The ground-state spin of Cr₁₆ as a ring of 16 with second-neighbour bonds

All 16 sites are Cr³⁺ (s = 3/2). H = Σ J Sᵢ·Sⱼ over 32 bonds (model values, cm⁻¹):
J = 10 on 1–2, 1–16, 2–3, 3–4, 4–5, 5–6, 6–7, 7–8, 8–9, 9–10, 10–11, 11–12, 12–13, 13–14, 14–15, 15–16
J = 8 on 1–3, 1–15, 2–4, 2–16, 3–5, 4–6, 5–7, 6–8, 7–9, 8–10, 9–11, 10–12, 11–13, 12–14, 13–15, 14–16
Without diagonalizing, which total spin from 0 to 24 has the least energy E(S)? M is the total Sᶻ.

Bounds are rounded outwards (lower ones down, upper ones up). Differences and the percentage come from the printed bounds.

Lieb–Mattis fails on the loop 1–2–3–1, with its 3 antiferromagnetic bonds. A best collinear state turns 2, 3, 6, 7, 10, 11, 14, 15 down and frustrates 1–16, 2–3, 4–5, 6–7, 8–9, 10–11, 12–13, 14–15, for an energy −648 + 2×180 = −288 and |M| = 0. A matrix-product state certifies E(0) ≤ −425.51. Any sector with a lower bound above that is out.

Split H − 49.5M into solvable pieces and their symmetry images, whose minima add up to a lower bound. S(A) sums the spins on the sites A, and a ⊗ b → c gives the sizes of two spins and of their sum. M′ is a piece's own M:
  3 S₁·S₃ − 6M′ is least at 3/2 ⊗ 3/2 → 1: 3×(−2.75) − 6×1 = −14.25 [16 images]
  2.5 S(1,2,3)² − 12.5M′ is least at spin 3/2: 2.5×3.75 − 12.5×(3/2) = −9.375 [16 images]
Bonds in several pieces get their full J: 2×5 = 10 on 1–2; 5 + 3 = 8 on 1–3 (and bonds equivalent by symmetry). The pieces' fields total 3×12.5 + 2×6 = 49.5 on every site. Subtract the squares' s(s+1) terms, 450. The sum is −16×14.25 − 16×9.375 − 450 = −828, so at M = S, E(S) ≥ −828 + 49.5S. That reaches −425.51 at S ≈ 8.13, and excludes S ≥ 9.

A moment bound minimizes ⟨H⟩ requiring only ⟨O†O⟩ ≥ 0 for spin polynomials O of a given degree (at degree 3, scalars and vectors on connected sites), and that S² acts as S(S+1) in the moments used. Optimality adds two facts about a sector's lowest state: ⟨[H, Sᵢ·Sⱼ×Sₖ]⟩ = 0, and ⟨[O, [H, O]]⟩ ≥ 0 for O = Σ c Sᵢ·Sⱼ. Certified bounds on E(S) (costs are for S = 0), with a dash where one wasn't run:
S | multiplets | degree 1 (8 moments, <0.1 s) ≥ | degree 2 (284, 0.5 s) ≥ | + optimality (284, 0.7 s) ≥ | + degree 3 (1345, 5 s) ≥ | trial ≤
0 | 8,976,188 | −569.03 | −438.16 | −436.32 | −428.73 | −425.51
1 | 2.6×10⁷ | −565.59 | −434.67 | −432.86 | −425.63 | −421.57
2 | 3.9×10⁷ | −558.72 | −427.50 | −425.68 | −418.73 | –
3 | 4.8×10⁷ | −548.41 | −416.67 | – | – | –
4 | 5.1×10⁷ | −534.67 | −402.16 | – | – | –
5 | 4.9×10⁷ | −517.49 | −383.96 | – | – | –
6 | 4.3×10⁷ | −496.88 | −362.05 | – | – | –
7 | 3.6×10⁷ | −472.83 | −336.43 | – | – | –
8 | 2.8×10⁷ | −445.35 | −307.12 | – | – | –
The spins not listed are already excluded.

Degree 1 removes none; degree 2 removes S = 3 to 8; optimality removes none; degree 3 removes S = 2. E(0) is enclosed to 3.22 cm⁻¹ (0.76% of 425.51). The bounds don't decide between S = 0 and 1. The trial energy for S = 1 is 3.94 cm⁻¹ above that for 0, and E(1) is enclosed to 4.06.

Uncertified, symmetrized ⟨Sᵢ·Sⱼ⟩ at S = 0 in the last relaxation (trial state in brackets), for one bond of each symmetry class: −1.12 (−1.12) on 1–2, −1.95 (−1.92) on 1–3.